Onsager's bound for 65 ions in an anisotropic harmonic trap

65 classical point ions move in three dimensions: 50 of kind A (charge q = 1) and 15 of kind B (charge q = 4). A pair at distance r has the energy qq′/r, and the trap gives each particle q(x² + 2y² + 4z²)/2. Enclose the lowest energy E₀.

Bounds are rounded outwards (lower ones down, upper ones up), and the balanced spring constants down. Gaps come from the printed bounds.

Onsager's idea is to smear each charge over a ball of radius a. By Newton's theorem that can only lower the repulsions, and it adds the self-energy 3q²/(5a). The result is a charged fluid, whose energy is convex in its density, so it can't lie below the fluid's equilibrium.

The fluid. A uniform ellipsoid with charge Q = 110 cancels the trap if its semi-axes have the product 3Q/7 = 330/7 and its depolarizing factors are 1/7, 2/7 and 4/7. The semi-axes X, Y, Z = 6.3205, 3.74213, 1.99318 balance spring constants of 0.99999, 1.99999, 3.99999, just below the true ones, which keeps the bound valid. Its energy is 0.9Q² R_F(X², Y², Z²) = 10890 × 0.254081 ≈ 2766.94, with Carlson's elliptic integral.

Smearing also raises a particle's trap energy by (7/10)qa². The two costs are least at a³ = (3/7)q, when the ball has the fluid's density, and then total 0.9q²/a. The table uses the unrounded a.
kind | a | cost each | cost in all
A | 0.7539 | 1.19372 | 59.69
B | 1.1968 | 12.03192 | 180.48
Subtracting 240.17 gives E₀ ≥ 2526.77.

The best of 300 numerical descents gives 2526.77 ≤ E₀ ≤ 2529.58. Smearing adds 22.87 to each of its second moments Σqx², which the table compares with the fluid's.
axis | fluid's edge | farthest particle | fluid's moment | crystal's | smeared crystal's
x | 6.32 | 5.22 | 878.9 | 854.5 | 877.4
y | 3.74 | 3.20 | 308.1 | 285.6 | 308.5
z | 1.99 | 1.53 | 87.40 | 65.17 | 88.04

Overlapping balls account for 12.6% of the gap (uncertified, from unrounded values): 88 AA pairs within 1.51, the closest at 1.15 (3.4%); 111 AB pairs within 1.95, the closest at 1.59 (6.2%) and 23 BB pairs within 2.39, the closest at 1.95 (3.0%). The rest is the smeared crystal's energy above the fluid's. Relative to the correlation energy, 237.4, by which the crystal undercuts the 2766.94 of the fluid, the gap is 1.2%. Other shapes, each at its best size, do no better:
smearing | lower bound | gap
hollow spheres | 2514.7 | 6.3%
Gaussian clouds | 2518.6 | 4.6%
balls of one radius, 1.042 | 2516.3 | 5.6%

By the virial theorem the trap holds a third of E₀, so in any ground state its energy is between 842.25 and 843.20.